Saturation field of competing exchange on a six-coordinated trigonal net, J = (−1, 0.5)

Spins 1/2 sit on an infinite six-coordinated trigonal net. Its 3D cell has three sites (A1 to A3), and A2(−1,0,−1) is A2 shifted by (−1,0,−1) cells. Each cell's nine bonds form two symmetry classes:
class 1, J₁ = −1: A1–A2, A1–A2(−1,0,−1), A1–A3(1,0,−1), A1–A3(0,1,−1), A2–A3(0,−1,0), A2–A3(0,0,1) (making separate nets)
class 2, J₂ = 0.5: A1–A2(0,1,−1), A1–A3, A2–A3(1,0,0) (making chains)
H = Σ J Sᵢ·Sⱼ − h Σ Sᶻᵢ counts each bond once, with ħ = 1. Bound h*, the least h at which the fully polarized state is a ground state.

Bounds are rounded outwards (lower ones down, upper ones up), and a tiny safety margin can shift even round values. Gaps come from the printed bounds.

Let p₁, p₂ average the singlet projector Π = 1/4 − S·S by class, and n average ν = 1/2 − Sᶻ. A cell's energy exceeds the polarized state's by 6p₁ − 1.5 p₂ + 3hn. Since 0 ≤ Πᵢⱼ ≤ νᵢ + νⱼ, and the antiferromagnetic couplings sum to 1 at A1, h* ≤ 1.

A magnon is one flipped spin in a Bloch wave.

This optimized state lies below the polarized one for h under its entry, by interval arithmetic.
state | h* ≥
one magnon, with Bloch phases (109°, 109°, −109°) per cell | 0.791
A search for compact bound states of two, three or four magnons found none that beats one magnon.

Spread the coefficients of 6p₁ − 1.5 p₂ + 3hn over a cluster to make an operator W, perhaps with added terms whose weights cancel over equivalent places. If W ≥ 0, then summing its symmetry copies shows that no state lies below the polarized one, so h* ≤ h. Here are two of 24 clusters tried with tuned weights, each the best trade-off of bound and simplicity in its size range:
I, a square: A1, A2, A1(0,−1,1), A3
II, a square with two of its 16 neighbours and one further site: A1, A2, A1(0,−1,1), A3, A2(−1,0,0), A3(1,0,0), A1(0,0,1)
The table has the best h at which a search by Newton's method certified each, to 0.001, with the number of free weights in brackets.
cluster | sites | equal weights | tuned weights | added pair terms | added three-site terms | gap relative to 0.791 | seconds
I | 4 | 1.001 | 1.001 (1) | none free | none free | 27% | 0.6
II | 7 | 1.148 | 0.792 (5) | 0.792 (13) | 0.792 (31) | 0.13% | 1

At h = 0.8, number the sites of II from 1 to 7 and share out these weights evenly:
Π, class 1, total 6: 2 over 1–2, 3–4; 4 over 5–7, 6–7
Π, class 2, total −1.5: −0.5 over 1–4, 2–3; −1 over 2–6, 4–5
ν, total 2.4: 0.4 over 1, 3; 1.23 over 2, 4; 0.8 over 5, 6; −0.03 over 7
With 1 to 6 flipped spins, W's lowest levels are 0.0028, 0.047, 0.14, 0.33, 0.73, 1.5, and no other sector of flipped spins goes below the least of them. Interval Cholesky factorization proves W ≥ 0.0028 outside the polarized state, where it vanishes, so h* ≤ 0.8. The table's 0.792 comes from a separate certificate at that h, with the weights tuned to seven decimals.

The best upper bound is the table's entry for II with tuned weights, whose certificate isn't printed. So 0.791 ≤ h* ≤ 0.792. The two sides are only 0.001 apart.